The Hartree–Fock weight in the propargyl radical, from energy moments

The propargyl radical, H₂CCCH, is planar (yz), with C–C′–C″–H′ in that order along the twofold axis z. It has C–H = 1.09 Å, C–C′ = 1.37 Å, C′–C″ = 1.23 Å, C″–H′ = 1.07 Å and ∠HCC′ = 121°. Ĥ is the Coulomb Hamiltonian of 9 electrons (12 more are frozen) in 9 orbitals: 7a₁² 1b₂² 1b₁² 2b₂² 2b₁¹ of Hartree–Fock (ROHF) in cc-pVDZ, and the lowest 4 of the 7 virtual combinations closest to the STO-3G space. Its rounded integrals define a finite-basis problem, not the continuum one. Energies are in mEh, with totals counted from E(ROHF) = −115.243 Eh. The spin-averaged Fock levels are 7a₁ −646 (36% on C), 1b₂ −612 (50% on C), 1b₁ −431 (50% on C′), 2b₂ −385 (50% on C″), 2b₁ −126 (81% on C), 3b₂ 314 (46% on C″), 3b₁ 401 (50% on C′), 8a₁ 507 (36% on C″) and 9a₁ 605 (47% on H). Percentages are uncertified weights of orbitals on sets of like atoms and, below, of vectors in excitations i → a of the ROHF determinant (only the largest are listed).

ψ is the lowest of 2212 ²B₁ states (in C₂v), with energy E₀. Bound w = |⟨Φ|ψ⟩|², for the ROHF determinant Φ, from its Lanczos coefficients a_k (diagonal) and b_k, which encode its energy moments, and a sharp floor under the second level. Bounds are rounded outwards. Widths are taken from the printed bounds; other table entries, intermediate steps and diagnostics use unrounded values.

As exceptions, (V/D)², the share of the variance and the share of the slack come from the printed numbers.

The second ²B₁ level (67% 1b₁ → 2b₁), rounded down, is β = 103. A verified Cholesky factorization of Ĥ − β plus a rank-one term proves that only ψ lies below it (this step needs the whole matrix, and is not timed below). So w is Φ's whole weight below 103. These are the heaviest excitations in ψ, each with the norm V and mean energy D of its part of ĤΦ, and the first-order weight (V/D)² (all uncertified):
excitation | coupling V | energy D | (V/D)² | weight in ψ
1b₁ → 3b₁ | 72 | 502 | 0.021 | 0.019
2b₂² → 3b₂² | 118 | 779 | 0.023 | 0.013
1b₁ 2b₂ → 3b₂ 3b₁ | 162 | 1097 | 0.022 | 0.012
1b₁² → 3b₁² | 112 | 998 | 0.013 | 0.0094
1b₁ 2b₂ → 2b₁ 3b₂ | 65 | 743 | 0.0077 | 0.0036

Their V² make up 70% of the variance, b₁² = 297.32². With a₁ = 0, Cantelli's inequality gives w ≥ 103²/(103² + 297.32²) ≈ 0.107. Next, a₂ = 1261.75, so the Ritz values are 630.875 ∓ √(630.875² + 297.32²) = −66.55 and 1328.30. As E₀ is below the first, averaging (Ĥ − 1328.30)² in Φ gives w ≤ (297.32² + 1328.30²)/1394.85² ≈ 0.953 (Gauss). For the other side, the pivots of the Lanczos matrix minus β start from d₁ = −103, with d₂ = 1261.75 − 103 + 297.32²/103 = 2017.0. Closing the chain with a* = β + b₂²/d₂ = 103 + 464.25²/2017.0 = 209.9 makes β an eigenvalue, with the levels −120.9, 103 and 1489.5 (Gauss–Radau) and the lowest eigenvector (1, −0.4067, 0.5708). No spectrum with these moments has less weight below β (Chebyshev–Markov–Stieltjes), so w ≥ 1/(1 + 0.4067² + 0.5708²) ≈ 0.670.

Repeating this for 10 steps (33 ms to find a_k and b_k), the lowest levels also enclose E₀ (Lehmann, Ritz). The last column uses the uncertified w = 0.92590:
k | a_k | b_k | d_k | a* | E₀ ≥ | E₀ ≤ | w ≥ | w ≤ | width/(1 − w)
1 | 0 | 297 | −103 | −755 | −858.3 | 0 | 0.107 | 1 | 12
2 | 1262 | 464 | 2017 | 210 | −121.0 | −66.5 | 0.670 | 0.953 | 3.8
3 | 1896 | 983 | 1686 | 676 | −84.8 | −72.1 | 0.851 | 0.942 | 1.2
4 | 2375 | 1233 | 1699 | 999 | −78.0 | −73.7 | 0.900 | 0.937 | 0.50
5 | 2611 | 1408 | 1612 | 1333 | −76.3 | −74.3 | 0.915 | 0.934 | 0.26
6 | 3058 | 1668 | 1725 | 1717 | −75.66 | −74.71 | 0.921 | 0.932 | 0.15
7 | 3768 | 1893 | 2052 | 1850 | −75.39 | −74.89 | 0.9241 | 0.9304 | 0.085
8 | 3121 | 1705 | 1271 | 2390 | −75.31 | −75.03 | 0.9250 | 0.9291 | 0.055
9 | 4049 | 2011 | 1660 | 2539 | −75.28 | −75.12 | 0.9255 | 0.9280 | 0.034
10 | 3820 | 1607 | 1281 | 2119 | −75.260 | −75.188 | 0.9257 | 0.9270 | 0.018

At k = 3, 82% of the slack is in the lower bound, whose spectrum puts 0.10 at 103. The true second level has 0.0090, and the heaviest excited levels have 0.0090 at 103 (67% 1b₁ → 2b₁), 0.0046 at 916 (16% 2b₂ 2b₁ → 3b₂ 3b₁) and 0.0053 at 1178 (19% 1b₁ 2b₂ → 3b₂ 3b₁), uncertified. Lowering β to 14 or −40 would leave w ≥ 0.678 or 0.248. Knowing E₀ = −75.25 would give Eckart's w ≥ 103/178.25 ≈ 0.577, and Gordon's w ≤ 1/(1 + (75.25/297.32)²) ≈ 0.940, and then [0.894, 0.933] at k = 2, [0.917, 0.931] at k = 3 and [0.9232, 0.9284] at k = 4.

Varying C′–C″, with new orbitals each time:
C′–C″ | b₁ | a₂ | b₂ | β | w ≥ (Cantelli) | w at k = 2 | w later | heaviest excitation
1.10 Å | 286 | 1400 | 433 | 165 | 0.250 | [0.821, 0.963] | [0.9478, 0.9518] at k = 6 | 1.0% 1b₁ 2b₂ → 3b₂ 3b₁
1.23 Å | 297 | 1262 | 464 | 103 | 0.107 | [0.670, 0.953] | [0.9250, 0.9291] at k = 8 | 1.9% 1b₁ → 3b₁
1.40 Å | 273 | 1053 | 544 | 49 | 0.031 | [0.388, 0.944] | [0.8413, 0.8451] at k = 11 | 4.0% 1b₁ → 3b₁
1.70 Å | 294 | 976 | 540 | 26 | 0.007 | [0.290, 0.929] | [0.8301, 0.8329] at k = 11 | 5.3% 2b₂² → 3b₂²
2.00 Å | 331 | 917 | 547 | −45 | none | [0.071, 0.906] | [0.7282, 0.7315] at k = 13 | 7.8% 2b₂² → 3b₂²

So w falls at each step from 1.10 Å to 2.00 Å.